Do the charges −1, −1.05 and 3/2 bind at masses 1, 2/3 and 1?

In the 3D continuum (ħ = 1), three particles with masses 1, 2/3 and 1 and charges −1, −1.05 and 3/2 have
H = p₁²/2 + 3p₂²/4 + p₃²/2 + 1.05/r₁₂ − 3/(2r₁₃) − 1.575/r₂₃.
E is the bottom of the spectrum at zero total momentum, with no exchange symmetry imposed.

Final and intermediate bounds are rounded outwards (lower ones down, upper ones up), with their coefficients rounded in the safe direction. Percentages come from the printed numbers.

1. The threshold. The atom 13 has reduced mass 1/2 and energy −9/16 and the atom 23 has reduced mass 0.4 and energy −0.496125, so binding means E < −9/16. Far away, particle 2 feels −0.525/r, which guarantees some binding but not how much.

2. One exponential. Any state's mean energy bounds E from above. Put r₁₂ = x + y, r₁₃ = x + z, r₂₃ = y + z, with volume r₁₂r₁₃r₂₃ dx dy dz. For the weight exp(−αx − βy − γz), let Π = αβγ. In units of 1/Π³, the overlap (the integral of 1) is 2(α + β + γ)(αβ + αγ + βγ) − 4Π, and the integral of 1/r₁₂ is 2α²β² + (α + β + γ)Π. By parts, ψ = e^(−F) has ⟨p²⟩ = ⟨∇²F⟩/2. Between two exponentials with exponents a, b and a′, b′ at a particle, its p² gives (a + b)(a′ + b′) − (ab′ + a′b)(1 − cos θ), with θ the angle there, and the integral of 1 − cos θ₁ is 4α²(β + γ). Take ψ = exp(−3r₁₃/2 − r₂₃).
ψ² has (α, β, γ) = (3, 2, 5), Π = 30 and overlap 2·10·31 − 4·30 = 500. 1/r₁₂ gives 2·6² + 300 = 372, 1/r₁₃ gives 2·15² + 300 = 750 and 1/r₂₃ gives 2·10² + 300 = 500.
Then p₁² gives (3/2)·750 = 1125, p₂² gives 500 and p₃² gives (3/2)·750 + 500 = 1625. The kinetic energy is (1/2)·1125 + (3/4)·500 + (1/2)·1625 = 1750 and the net attraction is −1.05·372 + (3/2)·750 + 1.575·500 = 1521.9.
Multiplying the exponents by λ gives ⟨H⟩ ≤ 3.5λ² − 3.0438λ. At λ ≈ 0.4348, E ≤ −3.0438²/(4·3.5) ≤ −0.66176. That is 17.6% below −9/16.

3. Two exponentials. Take ψ = φ + 0.8χ, with φ = exp(−r₁₂ − 10r₁₃ − 3r₂₃) and χ = exp(−5r₁₃ − 9r₂₃).
φ² has (α, β, γ) = (22, 8, 26), Π = 4576 and overlap 2·56·956 − 4·4576 = 88768. 1/r₁₂ gives 2·176² + 256256 = 318208, 1/r₁₃ gives 2·572² + 256256 = 910624 and 1/r₂₃ gives 2·208² + 256256 = 342784.
Then p₁² gives 318208 + 10·910624 = 9424448, p₂² gives 318208 + 3·342784 = 1346560 and p₃² gives 10·910624 + 3·342784 = 10134592. The kinetic energy is (1/2)·9424448 + (3/4)·1346560 + (1/2)·10134592 = 10789440 and the net attraction is −1.05·318208 + (3/2)·910624 + 1.575·342784 = 1571702.4.
φχ has (α, β, γ) = (16, 13, 27), Π = 5616 and overlap 2·56·991 − 4·5616 = 88528. 1/r₁₂ gives 2·208² + 314496 = 401024, 1/r₁₃ gives 2·432² + 314496 = 687744 and 1/r₂₃ gives 2·351² + 314496 = 560898. The three 1 − cos θ give 40960, 29068 and 84564.
Then p₁² gives 55·88528 − 5·40960 = 4664240, p₂² gives 36·88528 − 9·29068 = 2925396 and p₃² gives 182·88528 − 105·84564 = 7232876. The kinetic energy is (1/2)·4664240 + (3/4)·2925396 + (1/2)·7232876 = 8142605 and the net attraction is −1.05·401024 + (3/2)·687744 + 1.575·560898 = 1493955.15.
χ² has (α, β, γ) = (10, 18, 28), Π = 5040 and overlap 2·56·964 − 4·5040 = 87808. 1/r₁₂ gives 2·180² + 282240 = 347040, 1/r₁₃ gives 2·280² + 282240 = 439040 and 1/r₂₃ gives 2·504² + 282240 = 790272.
Then p₁² gives 5·439040 = 2195200, p₂² gives 9·790272 = 7112448 and p₃² gives 5·439040 + 9·790272 = 9307648. The kinetic energy is (1/2)·2195200 + (3/4)·7112448 + (1/2)·9307648 = 11085760 and the net attraction is −1.05·347040 + (3/2)·439040 + 1.575·790272 = 1538846.4.
Relative to φ², the other two have the weights 1.6·(22/27)³ ≈ 0.8655591 and 0.64·(286/315)³ ≈ 0.4790120. The sums are about 207455 for the norm, 23147600 for the kinetic energy and 3601930 for the attraction.
Multiplying the exponents by λ gives ⟨H⟩ ≤ 111.579λ² − 17.3624λ. At λ ≈ 0.07780, E ≤ −17.3624²/(4·111.579) ≤ −0.67542.

Result: E ≤ −0.67542. The system is bound by at least 0.67542 − 9/16 = 0.11292, or about 20.1% of the atom's binding energy. A large basis gives −0.68584 (uncertified), so the proof finds about 92% of the binding.
Step 3's state has ⟨1/r₁₂⟩ ≤ 0.312, ⟨1/r₁₃⟩ ≈ 0.644 and ⟨1/r₂₃⟩ ≈ 0.453. So it stays below −9/16 while the coefficient of 1/r₁₂ is under 1.05 + 0.11292/0.312 ≥ 1.41.

Second case. Three particles with masses 1, 2/3 and 1 and charges −1, −1.2 and 3/2 have
H = p₁²/2 + 3p₂²/4 + p₃²/2 + 1.2/r₁₂ − 3/(2r₁₃) − 1.8/r₂₃.

1. The threshold. The atom 13 has reduced mass 1/2 and energy −9/16 and the atom 23 has reduced mass 0.4 and energy −0.648, so binding means E < −0.648. Far away, particle 1 feels −0.3/r, which guarantees some binding but not how much.

2. One exponential. Take ψ = exp(−6r₁₃ − 13r₂₃/2).
ψ² has (α, β, γ) = (12, 13, 25), Π = 3900 and overlap 2·50·781 − 4·3900 = 62500. 1/r₁₂ gives 2·156² + 195000 = 243672, 1/r₁₃ gives 2·300² + 195000 = 375000 and 1/r₂₃ gives 2·325² + 195000 = 406250.
Then p₁² gives 6·375000 = 2250000, p₂² gives (13/2)·406250 = 2640625 and p₃² gives 6·375000 + (13/2)·406250 = 4890625. The kinetic energy is (1/2)·2250000 + (3/4)·2640625 + (1/2)·4890625 = 22203125/4 and the net attraction is −1.2·243672 + (3/2)·375000 + 1.8·406250 = 1001343.6.
Multiplying the exponents by λ gives ⟨H⟩ ≤ 88.813λ² − 16.021λ. At λ ≈ 0.09020, E ≤ −16.021²/(4·88.813) ≤ −0.7225. That is 11.5% below −0.648.

3. Two exponentials. Take ψ = φ + 0.9χ, with φ = exp(−2r₁₃ − 4r₂₃) and χ = exp(−5r₁₃ − 2r₂₃).
φ² has (α, β, γ) = (4, 8, 12), Π = 384 and overlap 2·24·176 − 4·384 = 6912. 1/r₁₂ gives 2·32² + 9216 = 11264, 1/r₁₃ gives 2·48² + 9216 = 13824 and 1/r₂₃ gives 2·96² + 9216 = 27648.
Then p₁² gives 2·13824 = 27648, p₂² gives 4·27648 = 110592 and p₃² gives 2·13824 + 4·27648 = 138240. The kinetic energy is (1/2)·27648 + (3/4)·110592 + (1/2)·138240 = 165888 and the net attraction is −1.2·11264 + (3/2)·13824 + 1.8·27648 = 56985.6.
φχ has (α, β, γ) = (7, 6, 13), Π = 546 and overlap 2·26·211 − 4·546 = 8788. 1/r₁₂ gives 2·42² + 14196 = 17724, 1/r₁₃ gives 2·91² + 14196 = 30758 and 1/r₂₃ gives 2·78² + 14196 = 26364. The three 1 − cos θ give 3724, 2880 and 8788.
Then p₁² gives 10·8788 = 87880, p₂² gives 8·8788 = 70304 and p₃² gives 42·8788 − 24·8788 = 158184. The kinetic energy is (1/2)·87880 + (3/4)·70304 + (1/2)·158184 = 175760 and the net attraction is −1.2·17724 + (3/2)·30758 + 1.8·26364 = 72323.4.
χ² has (α, β, γ) = (10, 4, 14), Π = 560 and overlap 2·28·236 − 4·560 = 10976. 1/r₁₂ gives 2·40² + 15680 = 18880, 1/r₁₃ gives 2·140² + 15680 = 54880 and 1/r₂₃ gives 2·56² + 15680 = 21952.
Then p₁² gives 5·54880 = 274400, p₂² gives 2·21952 = 43904 and p₃² gives 5·54880 + 2·21952 = 318304. The kinetic energy is (1/2)·274400 + (3/4)·43904 + (1/2)·318304 = 329280 and the net attraction is −1.2·18880 + (3/2)·54880 + 1.8·21952 = 99177.6.
Relative to φ², the other two have the weights 1.8·(64/91)³ ≈ 0.6261642 and 0.81·(24/35)³ ≈ 0.2611648. The sums are about 15281.3 for the norm, 361939 for the kinetic energy and 128174 for the attraction.
Multiplying the exponents by λ gives ⟨H⟩ ≤ 23.686λ² − 8.3876λ. At λ ≈ 0.1771, E ≤ −8.3876²/(4·23.686) ≤ −0.7425.

Result: E ≤ −0.7425. The system is bound by at least 0.7425 − 0.648 = 0.0945, or about 14.6% of the atom's binding energy. A large basis gives −0.7553 (uncertified), so the proof finds about 88% of the binding.
Step 3's state has ⟨1/r₁₂⟩ ≤ 0.317, ⟨1/r₁₃⟩ ≈ 0.550 and ⟨1/r₂₃⟩ ≈ 0.578. So it stays below −0.648 while the coefficient of 1/r₁₂ is under 1.2 + 0.0945/0.317 ≥ 1.49.